Three-index inequalities that P, Q and G leave violated: BN⁻ at 1.27 Å (doublet), in 6-31+G

BN⁻, with its nuclei 1.27 Å apart along z. We keep 9 electrons in 24 localized ROHF/6-31+G orbitals of the doublet, and freeze 4 core electrons. Filled in Hartree–Fock: 1 = σ(B–N), 2 = πx(B–N), 3 = πy(B–N), 4 = sp(N). Half filled: 5 = sp(B). Empty: 6 = σ*(B–N), 7 = πx*(B–N), 8 = πy*(B–N). Outer (empty, and beyond the valence shells): 9–16 = s, s′, px, py, pz, px′, py′, pz′ on B; 17–24 = s, s′, px, py, pz, px′, py′, pz′ on N.

H is the Hamiltonian in these orbitals, defined by its integrals rounded to doubles, and E₀ is its lowest doublet energy, in this finite basis and not the continuum. Energies are in millihartree, measured from the Hartree–Fock energy, rounded to −79.00819 hartree. Hartree–Fock means the solution that our iterations reach, which need not be the lowest. Bounds are proved, rounding errors included, and other numbers are only computed. The bounds are rounded outwards, and the windows between them come from the printed numbers. A solve can stop short of its optimum, usually by under 0.1 millihartree, so two solves of the same program can differ slightly.

A lower bound L comes from a semidefinite program that writes H − L as a sum of squares, plus terms that vanish at this electron number and spin. The P, Q and G conditions supply the squares O†O in which O is a sum of terms a_p a_q (P), of terms a†_p a†_q (Q), or of terms a†_p a_q and a constant (G). The T2′ condition supplies (C + u)†(C + u) + (C + v)(C + v)†, whose three-body parts cancel. Here C is a sum of cubic terms a†_p a_q a_r, and u and v are sums of single annihilators. The T1 condition supplies C†C + CC† with C a sum of terms a_p a_q a_r. We take the state with S_z = S, and call cubic terms doublet or quartet as they change S_z by ½ or 3/2. The quartet part of T2′ has no u or v, so it is plain T2. The dual program minimizes the energy over one- and two-electron density matrices that give the vanishing terms a zero mean and no allowed square a negative one. No real state need have these relaxed density matrices. A square's mean is a quadratic form in its coefficients, so each condition says that this form's matrix has no negative eigenvalue. To write it, we normal-order the terms with respect to Hartree–Fock, and count distinct products of spin-orbital operators as orthonormal.

An upper bound comes from a trial state, for which we try two or more choices of orbitals and starting point, suggested by a rough solve with the whole T2′ doublet, and keep the most promising. Apart from the bound, we compute the state's second-order perturbation correction, from a random sample of its terms if there are too many to sum.

A selected-CI trial state of about 1 million determinants in natural orbitals gives E₀ ≤ −204.7, and second-order perturbation theory would lower its energy by 0.07. P, Q and G give E₀ ≥ −249.7, so the window between the bounds is 45.0 wide.

We show by hand that no state has the relaxed density matrices of P, Q and G. Any C that is cubic in creators and annihilators has {C†, C} = C†C + CC† ≥ 0, and this anticommutator is at most a two-electron operator. To find short C that violate it, we take the terms that weigh most in the lowest eigenvectors of the T1 and T2 matrices, up to 900 for each spin and symmetry, and run a beam search over sums of up to four of them. Here are a few, picked for both violation and variety, with their coefficients rounded to integers. Spin orbitals are written as an orbital's number and a spin, n is a†a, and means are in thousandths. Everything is real, so ⟨{B†, A}⟩ = ⟨{A†, B}⟩.

Inequality 1 is of type T1, on 2 = πx(B–N) and 7 = πx*(B–N).
Let C = a7↑ a2↑ a2↓.
{C†, C} = 1 − n2↑ − n7↑ − n2↓ + n2↑ n7↑ + n2↑ n2↓ + n2↓ n7↑
operator | trial state | relaxed
n2↑ | 951.5 | 940.4
n7↑ | 49.7 | 58.0
n2↓ | 949.0 | 902.2
n2↑ n7↑ | 12.7 | 7.3
n2↑ n2↓ | 921.1 | 869.5
n2↓ n7↑ | 22.7 | 16.3
At the relaxed density matrices:
⟨{C†, C}⟩ = 1000 − 940.4 − 58.0 − 902.2 + 7.3 + 869.5 + 16.3 = −7.5
That is negative, where the trial state gives 6.3. Imposing T1 on this triple of orbitals, with every choice of spins, raises the lower bound by 0.04.

Inequality 2 is of type T2, on 2 = πx(B–N), 3 = πy(B–N), 4 = sp(N) and 5 = sp(B).
Let A = a†5↑ a3↓ a2↓ and B = a†4↑ a3↓ a2↓.
{A†, A} = n5↑ − n2↓ n5↑ − n3↓ n5↑ + n2↓ n3↓
{B†, B} = n4↑ − n2↓ n4↑ − n3↓ n4↑ + n2↓ n3↓
{A†, B} = a†4↑ a5↑ − n2↓ a†4↑ a5↑ − n3↓ a†4↑ a5↑
operator | trial state | relaxed
n5↑ | 966.2 | 943.8
n2↓ n5↑ | 925.2 | 876.6
n3↓ n5↑ | 925.2 | 876.6
n2↓ n3↓ | 904.1 | 808.6
a†4↑ a5↑ | 3.2 | 4.5
n2↓ a†4↑ a5↑ | 1.3 | −2.6
n3↓ a†4↑ a5↑ | 1.3 | −2.6
n4↑ | 976.7 | 963.8
n2↓ n4↑ | 931.1 | 883.5
n3↓ n4↑ | 931.1 | 883.5
At the relaxed density matrices:
⟨{A†, A}⟩ = 943.8 − 876.6 − 876.6 + 808.6 = −0.8
⟨{B†, B}⟩ = 963.8 − 883.5 − 883.5 + 808.6 = 5.4
⟨{A†, B}⟩ = 4.5 + 2.6 + 2.6 = 9.7
Take C = A − B. Then ⟨{C†, C}⟩ = −0.8 + 5.4 − 2·9.7 = −14.8.
That is negative, where the trial state gives 37.3. Imposing T2′ on these triples of orbitals, with every choice of spins and any u and v, raises the lower bound by 0.04.

Inequality 3 is of type T2, on 2 = πx(B–N), 7 = πx*(B–N) and 8 = πy*(B–N).
Let A = a†8↓ a7↓ a2↓ and B = a†8↑ a2↑ a7↓.
{A†, A} = n8↓ + n2↓ n7↓ − n2↓ n8↓ − n7↓ n8↓
{B†, B} = n8↑ − n2↑ n8↑ + n2↑ n7↓ − n7↓ n8↑
{A†, B} = −a†8↑ a†2↓ a8↓ a2↑
operator | trial state | relaxed
n8↓ | 36.8 | 43.9
n2↓ n7↓ | 5.2 | 1.7
n2↓ n8↓ | 30.9 | 33.9
n7↓ n8↓ | 4.0 | 14.2
a†8↑ a†2↓ a8↓ a2↑ | −2.7 | −6.1
n8↑ | 49.7 | 58.0
n2↑ n8↑ | 43.6 | 50.2
n2↑ n7↓ | 17.4 | 15.8
n7↓ n8↑ | 9.5 | 17.9
At the relaxed density matrices:
⟨{A†, A}⟩ = 43.9 + 1.7 − 33.9 − 14.2 = −2.5
⟨{B†, B}⟩ = 58.0 − 50.2 + 15.8 − 17.9 = 5.7
⟨{A†, B}⟩ = 6.1
Take C = 2A − B. Then ⟨{C†, C}⟩ = −4·2.5 + 5.7 − 4·6.1 = −28.7.
That is negative, where the trial state gives 31.6. Imposing T2′ on these triples of orbitals, with every choice of spins and any u and v, raises the lower bound by 0.07.

Inequality 4 is of type T1, on 1 = σ(B–N), 2 = πx(B–N), 3 = πy(B–N), 6 = σ*(B–N), 7 = πx*(B–N) and 8 = πy*(B–N).
Let A = a7↓ a3↓ a2↓, B = a6↓ a3↓ a1↓ and D = a8↓ a7↓ a2↓.
{A†, A} = 1 − n2↓ − n3↓ − n7↓ + n2↓ n3↓ + n2↓ n7↓ + n3↓ n7↓
{B†, B} = 1 − n1↓ − n3↓ − n6↓ + n1↓ n3↓ + n1↓ n6↓ + n3↓ n6↓
{D†, D} = 1 − n2↓ − n7↓ − n8↓ + n2↓ n7↓ + n2↓ n8↓ + n7↓ n8↓
{A†, B} = a†2↓ a†7↓ a6↓ a1↓
{A†, D} = a†3↓ a8↓ − n2↓ a†3↓ a8↓ − n7↓ a†3↓ a8↓
{B†, D} = 0
operator | trial state | relaxed
n2↓ | 949.01 | 902.20
n3↓ | 949.01 | 902.20
n7↓ | 36.81 | 43.87
n2↓ n3↓ | 904.10 | 808.61
n2↓ n7↓ | 5.22 | 1.69
n3↓ n7↓ | 30.86 | 33.93
a†2↓ a†7↓ a6↓ a1↓ | −0.94 | −1.78
a†3↓ a8↓ | −42.40 | −48.32
n2↓ a†3↓ a8↓ | −40.21 | −41.80
n7↓ a†3↓ a8↓ | −1.92 | −2.36
n1↓ | 980.29 | 972.81
n6↓ | 9.10 | 13.83
n1↓ n3↓ | 931.36 | 883.06
n1↓ n6↓ | 2.87 | 3.83
n3↓ n6↓ | 7.15 | 8.15
n8↓ | 36.81 | 43.87
n2↓ n8↓ | 30.86 | 33.93
n7↓ n8↓ | 3.99 | 14.24
At the relaxed density matrices:
⟨{A†, A}⟩ = 1000 − 902.20 − 902.20 − 43.87 + 808.61 + 1.69 + 33.93 = −4.04
⟨{B†, B}⟩ = 1000 − 972.81 − 902.20 − 13.83 + 883.06 + 3.83 + 8.15 = 6.20
⟨{D†, D}⟩ = 1000 − 902.20 − 43.87 − 43.87 + 1.69 + 33.93 + 14.24 = 59.92
⟨{A†, B}⟩ = −1.78
⟨{A†, D}⟩ = −48.32 + 41.80 + 2.36 = −4.16
Take C = 8A + B + D. Then ⟨{C†, C}⟩ = −64·4.04 + 6.20 + 59.92 − 16·1.78 − 16·4.16 = −287.48.
That is negative, where the trial state gives 343.46. Imposing T1 on these triples of orbitals, with every choice of spins, raises the lower bound by 0.03.

Inequality 5 is of type T1, on 2 = πx(B–N), 3 = πy(B–N), 4 = sp(N), 7 = πx*(B–N) and 8 = πy*(B–N).
Let A = a8↑ a3↑ a3↓, B = a7↑ a3↑ a2↓, D = a8↑ a2↑ a2↓ and F = a8↑ a4↑ a4↓.
{A†, A} = 1 − n3↑ − n8↑ − n3↓ + n3↑ n8↑ + n3↑ n3↓ + n3↓ n8↑
{B†, B} = 1 − n3↑ − n7↑ − n2↓ + n3↑ n7↑ + n2↓ n3↑ + n2↓ n7↑
{D†, D} = 1 − n2↑ − n8↑ − n2↓ + n2↑ n8↑ + n2↑ n2↓ + n2↓ n8↑
{F†, F} = 1 − n4↑ − n8↑ − n4↓ + n4↑ n8↑ + n4↑ n4↓ + n4↓ n8↑
{A†, B} = a†8↑ a†3↓ a2↓ a7↑
{A†, D} = a†3↑ a†3↓ a2↓ a2↑
{A†, F} = a†3↑ a†3↓ a4↓ a4↑
{B†, D} = a†3↑ a†7↑ a8↑ a2↑
{B†, F} = 0
{D†, F} = a†2↑ a†2↓ a4↓ a4↑
operator | trial state | relaxed
n3↑ | 951.5 | 940.4
n8↑ | 49.7 | 58.0
n3↓ | 949.0 | 902.2
n3↑ n8↑ | 12.7 | 7.3
n3↑ n3↓ | 921.1 | 869.5
n3↓ n8↑ | 22.7 | 16.3
a†8↑ a†3↓ a2↓ a7↑ | −1.5 | −1.9
a†3↑ a†3↓ a2↓ a2↑ | 3.5 | −5.0
a†3↑ a†3↓ a4↓ a4↑ | 5.8 | 8.5
n7↑ | 49.7 | 58.0
n2↓ | 949.0 | 902.2
n3↑ n7↑ | 43.6 | 50.2
n2↓ n3↑ | 912.0 | 861.6
n2↓ n7↑ | 22.7 | 16.3
a†3↑ a†7↑ a8↑ a2↑ | −30.2 | −41.5
n2↑ | 951.5 | 940.4
n2↑ n8↑ | 43.6 | 50.2
n2↑ n2↓ | 921.1 | 869.5
n2↓ n8↑ | 40.5 | 42.2
a†2↑ a†2↓ a4↓ a4↑ | 5.8 | 8.5
n4↑ | 976.7 | 963.8
n4↓ | 945.4 | 911.6
n4↑ n8↑ | 45.3 | 43.0
n4↑ n4↓ | 931.2 | 897.2
n4↓ n8↑ | 40.6 | 33.8
At the relaxed density matrices:
⟨{A†, A}⟩ = 1000 − 940.4 − 58.0 − 902.2 + 7.3 + 869.5 + 16.3 = −7.5
⟨{B†, B}⟩ = 1000 − 940.4 − 58.0 − 902.2 + 50.2 + 861.6 + 16.3 = 27.5
⟨{D†, D}⟩ = 1000 − 940.4 − 58.0 − 902.2 + 50.2 + 869.5 + 42.2 = 61.3
⟨{F†, F}⟩ = 1000 − 963.8 − 58.0 − 911.6 + 43.0 + 897.2 + 33.8 = 40.6
⟨{A†, B}⟩ = −1.9
⟨{A†, D}⟩ = −5.0
⟨{A†, F}⟩ = 8.5
⟨{B†, D}⟩ = −41.5
⟨{D†, F}⟩ = 8.5
Take C = 3A + B + D − F. Then ⟨{C†, C}⟩ = −9·7.5 + 27.5 + 61.3 + 40.6 − 6·1.9 − 6·5.0 − 6·8.5 − 2·41.5 − 2·8.5 = −130.5.
That is negative, where the trial state gives 90.3. Imposing T1 on these triples of orbitals, with every choice of spins, raises the lower bound by 0.45.

Now we try longer operators. For each condition below we find the lowest eigenvector of its whole matrix at the relaxed density matrices of P, Q and G. We rank its cubic terms by their squared coefficient times their diagonal element's height above that eigenvalue. We take the highest, with every choice of spins on the same orbitals, and impose the condition on those alone, with any u and v for T2′. The eigenvalues are those of that smaller matrix, in thousandths. A negative eigenvalue is a violation, and any above −0.05 is shown as 0.

T2 quartet:
cubic terms | lowest eigenvalue | fifth | E₀ ≥ | gain
20 | −15.6 | 0 | −249.6 | 0.1
60 | −19.8 | −1.0 | −249.5 | 0.2
200 | −21.2 | −5.2 | −249.2 | 0.5
600 | −22.0 | −7.1 | −248.6 | 1.1
13248 (all) | −22.1 | −14.3 | −236.8 | 12.9

T2′ doublet:
cubic terms | lowest eigenvalue | fifth | E₀ ≥ | gain
52 | −7.8 | 0 | −249.6 | 0.1
122 | −19.0 | −3.5 | −248.9 | 0.8
402 | −32.1 | −11.9 | −245.8 | 3.9
1014 | −39.4 | −17.4 | −239.2 | 10.5
3240 | −43.5 | −23.5 | −228.2 | 21.5
8448 | −44.5 | −26.0 | −216.7 | 33.0
40896 (all) | −44.5 | −33.9 | −207.0 | 42.7